Ground state of 6 logarithmic charges on the interval (0, 1) beside 2 fixed charges

6 classical unit charges move on the interval (0, 1), with the pair energy −ln|x − x′|. Each also has the energy U(x) = −(1/2) ln|x| − (1/2) ln|x − 1|, from a charge 1/2 fixed at 0 and a charge 1/2 fixed at 1. Find the lowest energy E₀, and how close small clusters come to it from below.

Bounds are rounded outwards (lower ones down, upper ones up). Gaps come from the printed bounds.

With the order fixed, every term is convex, so the energy lies above its tangent plane and a stationary point is that sector's minimum. Following Stieltjes, let y = Π(x − x_i). The force on x_i from the other mobile charges is y″/(2y′), and must equal U′ = −(1/2)/x − (1/2)/(x − 1). So (x² − x)y″ + (2x − 1)y′ vanishes at all 6 zeros of y, and is a multiple of y. The leading power fixes the factor as 42.

The operator acts as x ↦ 2x − 1, x² ↦ 6x² − 4x, x³ ↦ 12x³ − 9x², x⁴ ↦ 20x⁴ − 16x³, x⁵ ↦ 30x⁵ − 25x⁴, x⁶ ↦ 42x⁶ − 36x⁵. Matching powers from the top, each coefficient is the one before times −3, −25/22, −8/15, −1/4, −1/10, −1/42, so y is proportional to the shifted Jacobi polynomial 924x⁶ − 2772x⁵ + 3150x⁴ − 1680x³ + 420x² − 42x + 1, with zeros at 0.034, 0.169, 0.381, 0.619, 0.831, 0.966.

The energy needs only symmetric functions. The discriminant Π(x_i − x_j)² is 2⁻⁶·3⁻¹·5⁵·7⁻⁵·11⁻⁹, while |y(0)| = 2⁻²·3⁻¹·7⁻¹·11⁻¹ and |y(1)| = 2⁻²·3⁻¹·7⁻¹·11⁻¹. So
E₀ = 5 ln 2 + 1.5 ln 3 − 2.5 ln 5 + 3.5 ln 7 + 5.5 ln 11,
which lies between 21.089169 and 21.089170.

Cluster bounds, for comparison. Averaging over all subsets of m charges, E is 30/(m(m − 1)) times the mean energy of a subset in the weaker field tU, with t = (m − 1)/5. The same equation gives a subset's minimum. The last column is the gap per pair, relative to the unit coupling.
m | t | polynomial | best positions | minimum | factor | lower bound | gap
2 | 1/5 | 14x² − 14x + 1 | 0.077, 0.923 | 0.69605 | 15 | 10.440 | 71%
3 | 2/5 | 38x³ − 57x² + 21x − 1 | 0.056, 0.5, 0.944 | 3.19591 | 5 | 15.979 | 34%
4 | 3/5 | 217x⁴ − 434x³ + 273x² − 56x + 2 | 0.045, 0.314, 0.686, 0.955 | 7.40813 | 5/2 | 18.520 | 17%
5 | 4/5 | 946x⁵ − 2365x⁴ + 2090x³ − 770x² + 105x − 3 | 0.038, 0.222, 0.5, 0.778, 0.962 | 13.36503 | 3/2 | 20.047 | 6.9%